Is there a gap in a qubit chain with the moves 0001 ↔ 0010 ↔ 0100 and 1101 ↔ 1110?

Each site of an infinite chain has the states |0⟩, |1⟩, and H = Σhᵢ, where hᵢ acts on 4 consecutive sites as P₁ + P₂ + P₃, with orthogonal projectors on
P₁: 3|0001⟩ − |0010⟩ − |0100⟩
P₂: |1101⟩ − |1110⟩
P₃: |1100⟩
Bound Δ, the infimum of the positive spectrum over all finite defects and domain walls between zero-energy states.

All bounds are rounded outwards (lower ones down, upper ones up).

The moves conserve the count N(1). Up to period 3, the repeating patterns on which no term acts are 0, 1 and 01.

On 5 sites, h₁+h₂ splits the strings on which it acts into connected classes:
00001 00010 00100 01000: [[9,−3,−3,0], [−3,10,−2,−3], [−3,−2,2,1], [0,−3,1,1]]/11, eigenvalues 0 (×2), 9/11, 13/11
00011 00101 01001 (and 1 more with this spectrum): [[9,−3,−3], [−3,1,1], [−3,1,1]]/11, eigenvalues 0 (×2), 1
01100 (and 2 more with this spectrum): 1
01101 01110: [[1,−1], [−1,1]]/2, eigenvalues 0, 1
11010 11100: [[1,−1], [−1,3]]/2, characteristic polynomial 2x² − 4x + 1, eigenvalues (2 − √2)/2, (2 + √2)/2
11011 11101 11110: [[1,−1,0], [−1,2,−1], [0,−1,1]]/2, eigenvalues 0, 1/2, 3/2

On 7 sites, h₁+h₂+h₃+h₄ has these lowest classes:
the 13 strings connected to 0000011: eigenvalues 0 (×3), 0.0746, 0.352, 0.646, 0.852, …
the 11 strings connected to 0000111: eigenvalues 0 (×5), 0.0929, 0.669, 0.965, 1.04, …
0011010 0011100 (and 3 more with this spectrum): [[1,−1], [−1,3]]/2, characteristic polynomial 2x² − 4x + 1, eigenvalues (2 − √2)/2, (2 + √2)/2
0110110 0111010 0111100: [[1,−1,0], [−1,2,−1], [0,−1,3]]/2, characteristic polynomial (x − 1)(4x² − 8x + 1), eigenvalues (2 − √3)/2, 1, (2 + √3)/2
1101101 1101110 1110101 1110110 1111001 1111010 1111100: [[2,−1,−1,0,0,0,0], [−1,2,0,−1,0,0,0], [−1,0,2,0,−1,0,0], [0,−1,0,2,0,−1,0], [0,0,−1,0,3,0,0], [0,0,0,−1,0,2,−1], [0,0,0,0,0,−1,3]]/2, characteristic polynomial (x − 2)(8x³ − 20x² + 12x − 1)(8x³ − 28x² + 28x − 7), eigenvalues 0.0990, 0.377, 0.777, 1.22, …
1101111 1110111 1111011 1111101 1111110: [[1,−1,0,0,0], [−1,2,−1,0,0], [0,−1,2,−1,0], [0,0,−1,2,−1], [0,0,0,−1,1]]/2, characteristic polynomial x(4x² − 6x + 1)(4x² − 10x + 5), eigenvalues 0, (3 − √5)/4, (5 − √5)/4, (3 + √5)/4, (5 + √5)/4

Lower bounds. Let εₘ be the least nonzero level of m consecutive terms with open ends. Terms more than 3 apart commute, so their products are ≥ 0, and ‖h‖ ≤ 1. Squaring the block and adding its translates, as Knabe did, then gives Δ ≥ (mεₘ − 3²)/(m − 3), which no length below makes positive. A semidefinite program also looks for a γ for which H² − γH splits into positive m-term pieces and positive distant products, so Δ ≥ γ.
m | largest matrix | εₘ ≥ | in the class of | unknowns in the program | γ | seconds
4 | 13 | 0.0746 | 0000011 | 60 | fails (≈ −0.40) | 0.1
5 | 25 | 0.0497 | 00000111 | 255 | fails (≈ −0.30) | 0.2
6 | 44 | 0.00002 | 000000111 | – | not run | 0.07
7 | 84 | 0.000008 | 0000000111 | – | not run | 0.1
8 | 154 | 0.000002 | 00000001111 | – | not run | 0.3
9 | 295 | 0.000001 | 000000011111 | – | not run | 0.6

Upper bounds. H maps a finite defect in such patterns only to other shapes and positions of it, and any positive level among these is at least Δ (z is the Bloch phase per step, tried at ±1). A search of hundreds of defects for low levels gave these examples:
- …0101 1010 111… and …0101 1100 111… form a closed class, which stays in place. On it 2H = [[1,−1], [−1,3]]. Here the lowest level is (2 − √2)/2 ≤ 0.2929.
- …000 1 000… only hops, in steps of 1. On it 11H = 11 − 2z − 2z⁻¹ − 3z² − 3z⁻². At z = 1 this is 1/11.
- …111 0 111… only hops, in steps of 1. On it 2H = 2 − z − z⁻¹. Its rank is 0 at z = 1 but 1 at z = −1. So a band rises continuously from zero, as about 0.50 times the squared change in wave number.

Hence Δ = 0, and no block of any length could give a positive bound.